An electron in a hard sphere with a cubic field

In atomic units and without spin, H = ½p² + 20(x⁴ + y⁴ + z⁴ − 3x²y² − 3y²z² − 3z²x²) in the continuum ball r < 1, with ψ = 0 at its wall. Enclose E, the lowest level with L_z ≡ 2 mod 4, odd parity in y and even parity in z. Levels are counted within that sector.

Bounds are rounded outwards (lower ones and floors down, upper ones up). Gaps come from the printed numbers.

Split off U = 20(x⁴ + y⁴ + z⁴ − 3x²y² − 3y²z² − 3z²x²), which is at least −40/3 in the ball. The rest separates, and local energies bound its first levels:
level | orbital (m) | at least | with U = −40/3
1 | 3d (2) | 16.60 | 3.26
2 | 5g (2) | 33.47 | 20.13
3 | 4d (2) | 41.35 | 28.01
4 | 7i (2) | 55.25 | 41.91

Try f = r²(1 − r)Y(2, 2), where Y(ℓ, m) are normalized spherical harmonics with Condon–Shortley signs, taken real and going as sin mφ.
  (x⁴ + y⁴ + z⁴ − 3x²y² − 3y²z² − 3z²x²)Y(2, 2) = r⁴[−(4/21)Y(2, 2) − (20√3/231)Y(4, 2) + (5√10010/2002)Y(6, 6) + (5√182/462)Y(6, 2)], and ⟨r⁴⟩ = 42/143.
With ⟨½p²⟩ = 18, E ≤ 18 − 160/143 ≤ 16.89, and the variance is 123.3. Temple's bound E ≥ ⟨H⟩ − variance/(ρ − ⟨H⟩) needs a floor ρ under level 2 but above ⟨H⟩, and 20.13 is one.

To raise it, replace U by sU − (40/3)(1 − s), so that every level rises with s. A floor ρ for one level then stays valid at larger s. There, each negative root of (H − ρ)v = μ(H − ρ)²v in a basis gives a floor ρ + 1/μ for one of the levels below (Lehmann). With 100 polynomials, and each s chosen beforehand from their Ritz values:
s | floor used | new floors, from level 1 | seconds, given the matrices
1 | 41.91 for level 4 | 15.63, 31.94, 40.45 | 0.005
With ρ = 31.94 as the floor for level 2, the single function f gives about 16.881 − 123.3/15.06, so E ≥ 8.6. Two orthogonal functions, each normalized, do better:
function | row of H | row of H² | coefficient
r²(1 − r)Y(2, 2) | 16.881, 5.820 | 408.279, 737.701 | 50
r²(1 − r)(r − 7/10)Y(2, 2) | 5.820, 47.102 | 737.701, 3837.882 | −11
That mixture has ⟨H⟩ ≈ 41499.842/2621 ≈ 15.834, ⟨H²⟩ ≈ 673610.122/2621 ≈ 257.005 and variance 6.29, so 15.44 ≤ E ≤ 15.84.

Lehmann's lower bound is Temple's for the best mixture. Here it and Ritz's upper bound use polynomials in r, x, y and z that vanish at the wall, and Δ ≈ 16.3 is the distance to level 2.
degree | functions | Lehmann from 20.13 | Lehmann from 31.94 | Ritz | gap/Δ | seconds, given the matrices
3 | 1 | −22 | 8.6 | 16.9 | 0.51 | 0.003
4 | 2 | 14.3 | 15.44 | 15.80 | 0.022 | 0.003
5 | 4 | 14.86 | 15.49 | 15.72 | 0.014 | 0.003
6 | 6 | 15.08 | 15.53 | 15.71 | 0.011 | 0.003
7 | 10 | 15.29 | 15.568 | 15.653 | 0.0052 | 0.003
9 | 20 | 15.6318 | 15.6364 | 15.6377 | 8.0e-5 | 0.004
11 | 35 | 15.6362 | 15.63719 | 15.63754 | 2.1e-5 | 0.004
13 | 56 | 15.6375036 | 15.6375100 | 15.6375125 | 1.5e-7 | 0.005

The best function has ⟨x⁴ + y⁴ + z⁴ − 3x²y² − 3y²z² − 3z²x²⟩ ≈ −0.0546 (f has −0.0559), and its largest weights are 0.9961 on Y(2, 2), 0.0023 on Y(4, 2), 0.0011 on Y(6, 6), 4.6e-4 on Y(6, 2) and 3.7e-6 on Y(8, 6) (uncertified).

Scaling the applied field:
factor | steps in s | level 2's floor before | after | lower | upper
0.1 | 0 | 32.13 | 32.13 | 16.5223 | 16.5224
0.3 | 1 | 29.47 | 33.04 | 16.3424 | 16.3425
0.7 | 1 | 24.13 | 31.60 | 15.9542 | 15.9543
1 | 1 | 20.13 | 31.94 | 15.6375 | 15.6376
1.3 | 2 | 16.13 | 31.45 | 15.2982 | 15.2983